Closed-form bounds for a C₁₃H₁₃ radical with one hexagon in the Hubbard model

The molecule is C₁₃H₁₃, with the SMILES [CH2]C(=C)C=CC=Cc1ccccc1. Its 13 carbons, numbered in that order, have one π orbital each, and the 13 bonds are 1–2–3, 4–5–…–13, 2–4 and 8–13. The Hamiltonian is H = −t Σ hᵢⱼ + U Σ nᵢ↑nᵢ↓, where hᵢⱼ = Σσ (c†ᵢσ cⱼσ + h.c.) hops along a bond. Here t = 1 and U = 2.4, so energies are in units of t.

We bracket E₀, the lowest energy of this finite lattice model with 13 π electrons, from the bond graph and its spectrum. Working figures are rounded, while bounds come from interval arithmetic.

Bounds are rounded outwards (lower ones down, upper ones up), and working figures to the nearest. Gaps and percentages come from the printed bounds, and a percentage after “at least” is rounded down.

The graph is bipartite, with the seven atoms 1, 3, 4, 6, 8, 10 and 12 on one sublattice and six on the other, so by Lieb's theorem the ground state has spin 1/2. Its adjacency matrix A has one zero eigenvalue, and the others are ±x, where y = x² solves y⁶ − 13y⁵ + 63y⁴ − 142y³ + 152y² − 69y + 8 = 0. So x = 2.1602, 1.9161, 1.5174, 1.0904, 1 and 0.4130. Dropping the repulsion gives E₀ ≥ −2Σx ≥ −16.195.

Langer and Mattis's bound splits H − 7.8 by spin, into two copies of Tσ + 0.6Σsᵢ(nᵢσ − ½), where Tσ is one spin's hopping and sᵢ = 2nᵢ,−σ − 1 = ±1 is conserved. With s the diagonal matrix of those signs, each is at least −½tr√(A² + 0.36 − 0.6(As + sA)). Changing sign on one sublattice reverses only the last term, so by concavity it can be dropped:
E₀ ≥ 7.8 − tr√(A² + 0.36) ≈ 7.8 − 2(2.2420 + 2.0078 + 1.6317 + 1.2446 + 1.1662 + 0.7284) − 0.6 = −10.8414, and the certified bound is E₀ ≥ −10.842.

Counting closed walks avoids the eigenvalues. From tr A² = 26, Jensen's inequality gives E₀ ≥ 7.8 − 13√(2 + 0.36) ≥ −12.171. The graph has 13 bonds, 15 two-bond paths, 15 three-bond paths, two three-armed stars and one 6-cycle, so tr A⁴ = 2×13 + 4×15 = 86 and tr A⁶ = 2×13 + 12×15 + 6×15 + 12×2 + 12×1 = 332. The Gauss rule with these moments of y = x² has nodes at the roots of 221y² − 1040y + 618, 0.6977 and 4.0082, with weights 7.8859 and 5.1141. It can only overestimate √(y + 0.36), whose fourth derivative is negative, so E₀ ≥ −10.999, which recovers 88% of the 1.329 that Jensen lost.

For upper bounds, let the two spins fill the negative levels of −A with opposite staggered potentials ±Δ. At Δ = 0.6, with ω = √(x² + Δ²), each eigenvalue ±x contributes −x²/ω to the hopping energy and Δ/ω to the total staggered moment.

x | eigenvalues | ω | x²/ω | Δ/ω
2.1602 | 2 | 2.242 | 2.081 | 0.268
1.9161 | 2 | 2.008 | 1.828 | 0.299
1.5174 | 2 | 1.632 | 1.411 | 0.368
1.0904 | 2 | 1.245 | 0.955 | 0.482
1.0000 | 2 | 1.166 | 0.858 | 0.515
0.4130 | 2 | 0.728 | 0.234 | 0.824
0.0000 | 1 | 0.600 | 0.000 | 1.000

The hopping energy is −14.734, and the moment per atom is m = 0.5009. Each atom's double occupancy is (1 − mᵢ²)/4, and uneven moments only lower the total, so this spin-density wave's repulsion is at most 7.8(1 − m²) ≈ 5.843, and E₀ ≤ −8.891. A self-consistent unrestricted determinant reaches −9.021, with |n↑ − n↓| = 0.77 (1, 3), 0.53 (4), 0.51 (7), 0.47 (5), 0.45 (6), 0.37 (2), 0.35 (9, 13), 0.33 (11), 0.30 (10, 12) and 0.26 (8) on the atoms in brackets.

A product of singlets puts the six-electron ground state on the hexagon {8, 9, 10, 11, 12, 13} (at most −4.9928) and the two-electron one on 2–3, 4–5 and 6–7 (1.2 − √5.44 = −1.1324 each), and leaves one electron on atom 1. The other four bonds average to zero, so E₀ ≤ −8.389.

With the unrestricted determinant, −10.842 ≤ E₀ ≤ −9.021, a gap of 20% of that state's binding energy from separate atoms. A matrix-product state of bond dimension 200 reaches −10.068, so at least 57% of that gap is on the upper side. Redoing the closed-form constructions at other U gives:

U | E₀ ≥ | ≤ spin-density wave | ≤ product of singlets | gap to the best of these
0.5 | −14.787 | −14.578 | −12.571 | 1.4%
1 | −13.555 | −12.978 | −11.285 | 4.4%
2 | −11.523 | −9.934 | −9.117 | 16%
4 | −8.670 | −6.012 | −6.153 | 41%
8 | −5.561 | −3.184 | −3.464 | 61%
16 | −3.100 | −1.616 | −1.798 | 72%